Density-matrix conditions for a ring of 12 sites in the Hubbard model

The 12 sites have one orbital each, and the 12 bonds are 1–2–…–12 and 1–12. The Hamiltonian is H = −t Σ hᵢⱼ + U Σ nᵢ↑nᵢ↓, where hᵢⱼ = Σσ (c†ᵢσ cⱼσ + h.c.) hops along a bond. Here t = 1 and U = 3, so energies are in units of t.

We bound E₀, the lowest energy of this finite lattice model with six electrons and any spin, by minimizing ⟨H⟩ under conditions that every two-electron density matrix obeys. The dual solutions are verified in interval arithmetic.

Bounds are rounded outwards (lower ones down, upper ones up). Gaps, gains and their percentages come from the printed numbers, and those marked ≤ are rounded up.

The one-electron levels are ±2, ±1.732 (twice), ±1 (twice) and 0 (twice), so six free electrons close a shell below a gap of 0.732. The best determinant found, which breaks spin symmetry with |n↑ − n↓| up to 0.19, gives E₀ ≤ −8.6961 and a Lanczos vector of spin 0 over 48,400 determinants gives E₀ ≤ −9.4744, a correlation energy of 0.7783.

Averaged over spin rotations and the 24 permutations of the sites that preserve H, the one- and two-electron density matrices have 287 distinct entries, which fix ⟨H⟩ and are tied by ⟨Σnᵢ⟩ = 6 and ⟨c†c(Σnᵢ − 6)⟩ = 0. Condition D asks for ⟨A†A⟩ ≥ 0 for every combination A of products cc, which gives blocks of 78 singlet and 66 triplet pairs. Alone, it lets all 15 electron pairs take the ground state of two electrons with the one-body terms divided by 5. That energy is at least −0.7750 for a singlet and −0.7465 for a triplet, so E₀ ≥ 15×(−0.7750) = −11.6250. This puts 5.01 electrons in one orbital.

Q does the same for c†c†, and G for c†c less a constant, with 144 charge and 144 spin operators. T1 and T2 ask for ⟨A†A + AA†⟩ ≥ 0 with A made of ccc or of c†cc, in which three-electron terms cancel. Here their terms lie on at most two sites or on one of the 12 connected triples. Symmetry splits the blocks further.

conditions | largest block | seconds | E₀ ≥ | gap/correlation energy
DQ | 24 | 0.3 | −10.235 | 98%
DG | 36 | 1 | −9.5668 | 12%
DQG | 36 | 1.1 | −9.5574 | 11%
DQG + T1 | 39 | 1.3 | −9.5574 | 11%
DQG + T2 terms within a bond | 36 | 1.2 | −9.5574 | 11%
DQG + T2 terms on any two sites | 102 | 1.8 | −9.5397 | 8.4%
DQG + T1 + T2 | 120 | 2.8 | −9.5257 | 6.6%

The optima found violate the missing conditions by these lowest eigenvalues, for A with a unit vector of coefficients over distinct products of spin orbitals.

optimum | Q (singlet, triplet) | G (charge, spin) | T1 (spin ½, 3/2) | T2 (spin ½, 3/2)
D | −1.7, −1.7 | −2.6, −10 | −0.86, −0.16 | −2.4, −2.2
DQ | imposed | −0.11, −0.18 | −0.0069, ≥ 0 | −0.12, −0.12
DG | −0.035, ≥ 0 | imposed | −0.0070, ≥ 0 | −0.0051, −0.00046
DQG | imposed | imposed | ≥ 0, ≥ 0 | −0.0037, −0.0014
DQG + T1 | imposed | imposed | imposed | −0.0037, −0.0014

A most violated T2 operator at the DQG optimum has 0.01%, 81.39% and 18.60% of its weight on one, two and three sites. Of the 0.0317 that T1 and T2 gain together, T1 alone brings 0% and T2 within bonds 0%. Taking one block out of DQG lowers its unrounded bound by 0.754 for D's singlets, 0.245 for G's spin block, 0.039 for G's charge block, 0.013 for D's triplets and 0.009 for Q's singlets, and by under 0.001 for Q's triplets. Some of the uncertified optimal moments compare with the symmetry-averaged trial state's as follows.

moment | DQ | DQG | all five | trial state
⟨n₁↑n₁↓⟩ | 0.006 | 0.021 | 0.023 | 0.025
⟨h₁₂⟩ | 0.871 | 0.859 | 0.862 | 0.864
⟨S₁·S₂⟩ | −0.112 | −0.083 | −0.082 | −0.084
natural occupation 2 | 1.895 | 1.842 | 1.855 | 1.883
natural occupation 3 | 1.895 | 1.842 | 1.855 | 1.883
natural occupation 4 | 0.055 | 0.109 | 0.104 | 0.081
natural occupation 5 | 0.055 | 0.109 | 0.104 | 0.081

As the electron number N varies, the first three rungs give these lower bounds.

N | best determinant | trial spin | E₀ ≤ | DQ | DG | DQG | last gap/correlation energy
2 | −3.79949 | 0 | −3.90747 | −3.90748 | −3.90748 | −3.90748 | ≤0.01%
3 | −5.464 | 1/2 | −5.505 | −5.596 | −5.546 | −5.545 | 98%
4 | −6.739 | 1 | −7.042 | −7.247 | −7.106 | −7.098 | 18%
5 | −7.801 | 1/2 | −8.305 | −8.774 | −8.450 | −8.417 | 22%
6 | −8.6961 | 0 | −9.4744 | −10.235 | −9.5668 | −9.5574 | 11%
7 | −9.001 | 1/2 | −9.906 | −11.120 | −10.242 | −10.192 | 32%
8 | −9.276 | 1 | −10.255 | −11.851 | −10.685 | −10.594 | 35%